Temple–Kato bounds from the top down for a three-term power-law potential in three dimensions

A particle in three dimensions has H = −∇² + V with V = r²/2 + r/2 + 6/r² (ħ²/2m = 1). E₀ < E₁ < … are its levels among radial states. Starting from a crude lower bound on E₂, enclose E₁ and then E₀.

Bounds are rounded outwards (lower ones down, upper ones up), and energy variances are rounded up. Gaps and percentages come from the rounded numbers as printed.

Here ∇²ψ = ψ″ + 2ψ′/r, with weight r².

The isotonic potential V₀ = 49r²/100 + 459/(100r²) has levels eₙ = (7/10)(4n + 32/5). Since
  r²(V − V₀ − 5/4) = r⁴/100 + r³/2 − 5r²/4 + 141/100 = (r − 5/3)²(r²/100 + 8r/15 + 1/2) + 5r/27 + 19/900 ≥ 0
min–max gives E₂ ≥ 252/25 + 5/4 = 1133/100 > 45/4.

Write η for a state's mean energy and σ² for its variance. For χ = (r − 2)φ with φ = r⁵ e^(−3r), (H − 9)χ = (r³/2 − r²/2 − 19r + 78 − 108/r + 48/r²)φ. Averaging over the normalized φ², ⟨rⁿ⁺¹⟩/⟨rⁿ⟩ = (n + 13)/6, so ⟨1/r⁴⟩ = 6/55, ⟨1/r³⟩ = 9/55, ⟨1/r²⟩ = 3/11, ⟨1/r⟩ = 1/2, ⟨r⟩ = 13/6, ⟨r²⟩ = 91/18, ⟨r³⟩ = 455/36, ⟨r⁴⟩ = 910/27, ⟨r⁵⟩ = 7735/81 and ⟨r⁶⟩ = 7735/27. Then
  ‖χ‖² = ⟨r² − 4r + 4⟩ = 91/18 − 26/3 + 4 = 7/18
  (χ, (H − 9)χ) = ⟨r⁴/2 − 3r³/2 − 18r² + 116r − 264 + 264/r − 96/r²⟩ = 455/27 − 455/24 − 91 + 754/3 − 264 + 132 − 288/11 = 107/2376
  ‖(H − 9)χ‖² = ⟨r⁶/4 − r⁵/2 − 75r⁴/4 + 97r³ + 175r² − 2808r + 10140 − 18672/r + 19152/r² − 10368/r³ + 2304/r⁴⟩ = 7735/108 − 7735/162 − 11375/18 + 44135/36 + 15925/18 − 6084 + 10140 − 9336 + 57456/11 − 93312/55 + 13824/55 = 5879/8910
so η₁ = 9 + (107/2376)/(7/18) = 8423/924 and σ₁² = (5879/8910)/(7/18) − (107/924)² < 1.69. As (H − E₁)(H − 45/4) ≥ 0, E₁ ≥ 8423/924 − 1.69/(45/4 − 8423/924) > 8.323.

Now E₁ ≥ 33/4 serves in Temple's inequality for the lowest level. For ψ = φ = r^(9/2) e^(−3r), (H + 9)ψ = (r²/2 + r/2 + 33/r − 75/(4r²))φ. Averaging over the normalized φ², ⟨rⁿ⁺¹⟩/⟨rⁿ⟩ = (n + 12)/6, so ⟨1/r⁴⟩ = 9/55, ⟨1/r³⟩ = 12/55, ⟨1/r²⟩ = 18/55, ⟨1/r⟩ = 6/11, ⟨r⟩ = 2, ⟨r²⟩ = 13/3, ⟨r³⟩ = 91/9 and ⟨r⁴⟩ = 455/18. Then
  (ψ, (H + 9)ψ) = ⟨r²/2 + r/2 + 33/r − 75/(4r²)⟩ = 13/6 + 1 + 18 − 135/22 = 496/33
  ‖(H + 9)ψ‖² = ⟨r⁴/4 + r³/2 + r²/4 + 33r + 57/4 − 75/(4r) + 1089/r² − 2475/(2r³) + 5625/(16r⁴)⟩ = 455/72 + 91/18 + 13/12 + 66 + 57/4 − 225/22 + 1782/5 − 270 + 10125/176 = 597721/2640
so η = −9 + 496/33 = 199/33 and σ² = 597721/2640 − (496/33)² < 0.5. Thus E₀ ≥ 199/33 − 0.5/(33/4 − 199/33) = 56129/9669 > 5.805.

Since E₀ ≤ 199/33, also (H − 199/33)(H − E₁) ≥ 0, and χ gives Kato's E₁ ≤ 8423/924 + 1.69/(8423/924 − 199/33) < 9.664.

So 5.805 ≤ E₀ ≤ 6.031, a gap of 14% of the zero-point energy (1.63). Numerically (uncertified) E₀ ≈ 5.9953. On the same scale the lower bound misses it by 12%, and the upper by 2.2%. The interval 8.323 ≤ E₁ ≤ 9.664, around the numerical 9.0554, is 44% of the numerical spacing.